Bounds on ground-state correlations in the t–J model on the honeycomb lattice at n = 1/2

Spin-½ electrons move on an infinite two-dimensional lattice with sites A and B in each cell, and the operators c are projected so that no site is doubly occupied. Each cell's bonds, with the far end's cell offset in brackets, are A–B, B–A(1,0), B–A(0,1). Each site has three bonds.

  H = Σ_bonds [−t T_ij + J(S_i·S_j − (1/4) n_i n_j)],

with T_ij = Σ_σ (c†_iσ c_jσ + h.c.), n_i = n_i↑ + n_i↓ and S_i the spin at i. Here t = 1 and J = 0.4. There are n = 1/2 electrons per site, or 1 per cell, and e is the ground-state energy per site. What can be proved about ⟨S(A00)·S(B00)⟩ and ⟨T(A00,B00)⟩ and about other local means, in any ground state averaged over the translations and point symmetries of H? Sites are named by position, so B10 is site B of cell (1,0).

Bounds and proved ranges are rounded outwards (lower ends down, upper ends up), and a tiny safety margin can shift even round values. Percentages and ratios come from the printed numbers.

Averaging also over spin rotations changes none of the means bounded here. The state's expectation values (moments) have the given density, and obey four more kinds of constraint. Minimizing and maximizing a mean over all symmetric moments that do so is a semidefinite program, whose dual certifies the range.

Positivity: ⟨O†O⟩ ≥ 0 for every O on one bond, and for all linear combinations of the following. Operators are taken from windows: those of radius 0 to 6, counted in bonds, around the sites A00 B00 hold 2, 6, 14, 24, 38, 54 and 74 sites. The largest supplies c_i. That of radius 2 supplies S_i; n_i; c†_i c_j; c_i c_j; ñ_i c_j; S_i c_j; S_i S_j. Here a pair i, j is a bond; ñ_i = n_i − 2/3. Adjoints and all spin components are included. Positivity is also imposed for all O on the sites A01 B01 A10 B10 A11. These involve 649 moments and give e ≥ −0.905.

Energy: a ground state lies below every trial state. Uncorrelated sites, filled at random, have energy −0.0375. A Fermi sea with one fixed spin direction on each site (a net spin of 0.25 per site) gives e ≤ −0.787. Separate strips holding 11/12 of the bonds, in matrix-product states of bond dimension 50, give e ≤ −0.742. So the moments' energy is held below −0.787.

Stationarity: ⟨[H, O]⟩ = 0 for every number-conserving O. A search among O of low degree gave four independent equations with no new moments.

Stability: the state is a ground state of H − μN for some chemical potential μ, so ⟨O†[H − μN, O]⟩ ≥ 0. This is imposed for linear combinations of one-site operators from the window of radius 2. Since μ is unknown, they have to conserve N. For Hermitian O it is the sum rule ⟨[O, [H, O]]⟩ ≥ 0:
  O = n(A00) gives 3⟨T(A00,B00)⟩ ≥ 0;
  O = Sᶻ(A00) gives 0.75⟨T(A00,B00)⟩ − 0.8⟨S(A00)·S(B00)⟩ ≥ 0.

The table has the proved ranges as constraints are added, and then as some are weakened again.
constraints | ⟨S(A00)·S(B00)⟩ | ⟨T(A00,B00)⟩ | seconds
single bonds and energy | −0.223 to 0.060 | 0.405 to 1.000 | <0.1
positivity and energy | −0.119 to 0.056 | 0.453 to 0.577 | 9
+ stationarity | −0.119 to 0.056 | 0.453 to 0.577 | 9
+ stability | −0.119 to 0.056 | 0.453 to 0.577 | 9
no energy ceiling | −0.199 to 0.111 | −0.001 to 0.577 | 7
no energy ceiling and no stability | −0.199 to 0.126 | −0.577 to 0.577 | 8
For ⟨S(A00)·S(B00)⟩, stationarity leaves the range as it is. With no ceiling it is 1.8 times as wide. For ⟨T(A00,B00)⟩, stationarity leaves the range as it is. With no ceiling it is 4.7 times as wide, and there stability cuts 50% of the range.

With all constraints, the proved ranges are these, beside uncertified values.
mean | bonds apart | proved range | best trial state
⟨T(A00,B00)⟩ | 1 | 0.453 to 0.577 | 0.525
⟨T(A00,A01)⟩ | 2 | −0.039 to 0.301 | 0.000
⟨S(A00)·S(B00)⟩ | 1 | −0.119 to 0.056 | 0.045
⟨S(A00)·S(A01)⟩ | 2 | −0.130 to 0.080 | 0.063
⟨n(A00) n(B00)⟩ | 1 | 0.107 to 0.264 | 0.181
⟨n(A00) n(A01)⟩ | 2 | 0.187 to 0.340 | 0.250

The sign of the spin correlation is left open for ⟨S(A00)·S(B00)⟩ and ⟨S(A00)·S(A01)⟩. The energy itself is known to 16% of the 0.750 gained over the uncorrelated sites: −0.905 ≤ e ≤ −0.787.